Bounds on ground-state correlations in the ionic t–V model on the honeycomb lattice at n = 1/2

Spinless fermions move on an infinite two-dimensional lattice with sites A and B in each cell. Each cell's bonds, with the far end's cell offset in brackets, are A–B, B–A(1,0), B–A(0,1). Each site has three bonds.

  H = Σ_bonds [−t T_ij + V q_i q_j] + Σ_sites ε q_i,

with T_ij = c†_i c_j + h.c. and q_i = n_i − ½. Here t = 1 and V = 1; ε = 1 on A; ε = −1 on B. There are n = 1/2 fermions per site, or 1 per cell, and e is the ground-state energy per site. What can be proved about ⟨q(A00)⟩ and ⟨q(A00) q(B00)⟩ and about other local means, in any ground state averaged over the translations and point symmetries of H? Sites are named by position, so B10 is site B of cell (1,0).

Bounds and proved ranges are rounded outwards (lower ends down, upper ends up). Percentages and ratios come from the printed numbers.

Averaging also over the particle–hole symmetry changes none of the means bounded here. The state's expectation values (moments) have the given density, and obey four more kinds of constraint. Minimizing and maximizing a mean over all symmetric moments that do so is a semidefinite program, whose dual certifies the range.

Positivity: ⟨O†O⟩ ≥ 0 for every O on one bond, and for all linear combinations of the following. Operators are taken from windows: those of radius 0 to 5, counted in bonds, around the sites A00 B00 hold 2, 6, 14, 24, 38 and 54 sites. The largest supplies c_i. That of radius 4 supplies n_i; c†_i c_j; c_i c_j; q_i c_j. Here a pair i, j is a bond. Adjoints are included. Positivity is also imposed for all O on the sites B00 A01 B01 A10 B10 A11. These involve 413 moments and give e ≥ −1.19116.

Energy: a ground state lies below every trial state. Uncorrelated sites, filled at random so as to minimize just the on-site terms, have energy −0.875. A Hartree–Fock state with about equal densities on equivalent sites gives e ≤ −1.18826. Separate strips holding 11/12 of the bonds, in matrix-product states of bond dimension 50, give e ≤ −1.16488. So the moments' energy is held below −1.18826.

Stationarity: ⟨[H, O]⟩ = 0 for every number-conserving O. A search among O of low degree gave 19 independent equations with no new moments, raising the bound to −1.19115. An example follows.
O = c†_i c_j − h.c., with i = B10, j = A10, gives after merging equivalent terms
  −2⟨q(A10)⟩ + 2⟨q(B10)⟩ − 2⟨T(A10,B10)⟩ − 2⟨T(A10,A11)⟩ + 2⟨T(B00,B10)⟩ + 2⟨q(A10) T(B10,A11)⟩ − 2⟨q(B00) T(A10,B10)⟩ = 0.
Without stationarity, the moments found at the lowest and highest ⟨q(A00)⟩ make it 0.18 and −0.17.

Stability: the state is a ground state of H − μN for some chemical potential μ, so ⟨O†[H − μN, O]⟩ ≥ 0. This is imposed for linear combinations of one-site operators from the window of radius 4. Particle–hole symmetry allows μ = 0, so they may add or remove particles. For Hermitian O it is the sum rule ⟨[O, [H, O]]⟩ ≥ 0:
  O = q(A00) gives 3⟨T(A00,B00)⟩ ≥ 0.

The table has the proved ranges as constraints are added, and then as some are weakened again.
constraints | ⟨q(A00)⟩ | ⟨q(A00) q(B00)⟩ | seconds
single bonds and energy | −0.4882 to 0.3255 | −0.2500 to −0.0852 | <0.1
positivity and energy | −0.3982 to −0.3490 | −0.1907 to −0.1667 | 11
+ stationarity | −0.3822 to −0.3662 | −0.1817 to −0.1764 | 11
+ stability | −0.3822 to −0.3662 | −0.1817 to −0.1764 | 12
no energy ceiling | −0.3827 to −0.0804 | −0.2248 to −0.1645 | 12
no energy ceiling and no stability | −0.3846 to 0.2360 | −0.2500 to 0.2500 | 7
For ⟨q(A00)⟩, stationarity narrows the range by 67%. With no ceiling it is 19 times as wide, and there stability cuts 51% of the range. For ⟨q(A00) q(B00)⟩, stationarity narrows the range by 78%. With no ceiling it is 11 times as wide, and there stability cuts 88% of the range.

With all constraints, the proved ranges are these, beside uncertified values.
mean | bonds apart | proved range | best trial state
⟨q(A00)⟩ | 0 | −0.3822 to −0.3662 | −0.3808
⟨T(A00,B00)⟩ | 1 | 0.3583 to 0.3681 | 0.3607
⟨q(A00) q(B00)⟩ | 1 | −0.1817 to −0.1764 | −0.1776

The energy itself is known to 0.92% of the 0.31326 gained over the uncorrelated sites: −1.19115 ≤ e ≤ −1.18826.